An infinite doubly bridged ribbon of SnI₂, with a cell of 8.1 bohr and model ions

The chain runs along x with period a = 8.1 bohr, and each cell holds Sn at (0, 0, 0) and I at ±(1/2, 3.9, 0), given as (x/a, y, z) with y and z in bohr. The atoms are clamped model ions, with Z = 4, r_c = 1.1 for Sn, and Z = 7, r_c = 1 for I. They repel as point charges, and attract an electron by −Z[erf(2r/r_c + 2) + erf(2r/r_c − 2)]/2r. Electrons, N = 18 per cell, move in all of three-dimensional space with kinetic energy p²/2 and repulsion 1/r (atomic units). Bound the ground-state energy per cell, e, in the limit of long periodic supercells.

Bounds are rounded outwards (lower ones down, upper ones up). Gaps and percentages come from the printed numbers.

From below. Replace the repulsion by erf(r/s)/r with s = 1.7, which is smaller and has a positive Fourier transform. Its energy then lies above its tangent at any reference charge (Onsager). Neutralize each ion by Gaussian clouds ∝ exp(−r²/w²), with the charges Sn 2.2 (w = 2.5) + 1.8 (w = 2.7); I 7 (w = 1.9). The electrons become independent, and a cloud of charge q adds q erf(r/√(w² + s²))/r to its ion's potential, which makes it short-ranged:

r | 0.5 | 1 | 2 | 3 | 5
Sn | 0.95 | −0.19 | −0.70 | −0.23 | −0.018
I | 2.0 | −0.55 | −0.93 | −0.22 | −0.0078

The constants per cell are −N/(s√π) = −5.974 for the electrons' self-energy, −19.625 for the clouds', and 0.590 from the leftover repulsions Σqq′ erfc(d/√(w² + w′² + s²))/d between sites at distance d. They come from these pairs, at unrounded d:

pair | d | number per cell | energy
Sn–I | 5.622 | 4 | 0.574
I–I | 7.800 | 1 | 0.003
Sn–Sn | 8.100 | 1 | 0.009
I–I | 8.100 | 2 | 0.004
others | – | – | 1×10⁻⁵

Neumann walls can only lower the levels, so cut space at a centred tube of cross-section 19 × 12. Outside it the potential exceeds −0.0063, so nothing there lies below the Fermi level, −0.156. Each screened ion's potential is negative from the walls on, so adding its mirror images lowers the potential inside and makes it periodic. Those bands are certified with 3686 cosine and plane waves, where a Schur complement for the others costs 0.015, and on 17 k-points, where concavity in k costs 0.0047. With both allowances they sum to at least −5.605, and the occupied ones, with all but the farthest waves' part of that complement, are:

band | parity | near k = 0 | sampled range | electrons | energy
1 | even in y, even in z | −0.577 | −0.577 to −0.566 | 2 | −1.144
2 | odd in y, even in z | −0.565 | −0.565 to −0.558 | 2 | −1.123
3 | even in y, even in z | −0.335 | −0.362 to −0.335 | 2 | −0.693
4 | odd in y, even in z | −0.230 | −0.280 to −0.230 | 2 | −0.510
5 | even in y, even in z | −0.240 | −0.269 to −0.240 | 2 | −0.521
6 | odd in y, even in z | −0.219 | −0.223 to −0.216 | 2 | −0.439
7 | even in y, odd in z | −0.222 | −0.222 to −0.209 | 2 | −0.432
8 | odd in y, odd in z | −0.209 | −0.209 to −0.202 | 2 | −0.411
9 | even in y, even in z | −0.170 | −0.170 to −0.156 | 2 | −0.325
The energies total −5.598. Concavity, the farthest waves and rounding take off another 0.007.

From above. Take Bloch orbitals that vanish on the walls (3218 waves, periodic parts frozen around each of 6 k-points). Confining the electric field to the tube can only raise its energy (Thomson), which bounds the electrostatics by an Ewald sum over mirror images, whose cores only repel. The freezing damps exchange at separation r by no more than a factor 1 − (r/26)², and what lies beyond is negative and dropped.

trial state | kinetic | ions and Hartree ≤ | exchange ≤ | e ≤ | time
unpolarized | 7.483 | −28.566 | −4.931 | −26.01 | 9 s

The lower bound depends on the clouds as follows, each with its own s. The sums list the three constants in the order above, and gaps are relative to the trial state's exchange energy.

clouds | s | constants + bands | e ≥ | gap to −26.01, over 4.931 | time
points (w = 0) | 2.6 | −3.906 − 24.738 + 0.045 − 5.377 | −33.98 | 162% | 6 s
Sn 4 (w = 2.6); I 7 (w = 1.9) | 1.7 | −5.974 − 19.617 + 0.594 − 5.616 | −30.62 | 93% | 5 s
Sn 2.2 (w = 2.5) + 1.8 (w = 2.7); I 7 (w = 1.9) | 1.7 | −5.974 − 19.625 + 0.590 − 5.605 | −30.62 | 93% | 5 s

At fixed clouds, s trades two losses, measured here in the best trial state: the dropped repulsion erfc(r/s)/r, mirror images included, and the energy of the density's fluctuations about its mean.

s | dropped repulsion | fluctuations | constants + bands | e ≥
0.77 | 0.442 | 8.64 | −13.189 − 22.193 + 0.328 − 1.218 | −36.28
1.2 | 1.07 | 4.33 | −8.463 − 21.131 + 0.417 − 2.498 | −31.68
1.7 | 2.11 | 2.33 | −5.974 − 19.625 + 0.590 − 5.605 | −30.62
2.1 | 3.14 | 1.55 | −4.836 − 18.351 + 0.795 − 8.685 | −31.08
2.5 | 4.29 | 1.09 | −4.062 − 17.101 + 1.071 − 11.979 | −32.08

The walls can also be moved in. The spreads are the electrons' uncertified rms y and z.

tube | potential outside ≥ | e ≥ (Neumann) | spread | e ≤ (Dirichlet) | spread
15 × 8 | −0.161 | −30.86 | 3.84, 1.43 | −25.69 | 3.70, 1.33
17 × 10 | −0.034 | −30.65 | 3.79, 1.40 | −25.96 | 3.75, 1.41
19 × 12 | −0.0063 | −30.62 | 3.77, 1.38 | −26.01 | 3.77, 1.44

So −30.62 ≤ e ≤ −26.01, a gap of 0.256 per electron. Per cell it is 93% of the trial exchange energy and 18% of the upper bound's size. Narrowing the tube to 15 × 8 costs 0.24 below and 0.32 above. At s = 1.7 the two losses make up 45.8% and 50.5% of the gap, and the band sum's allowances 0.4%, which leaves 3.3% for the rest.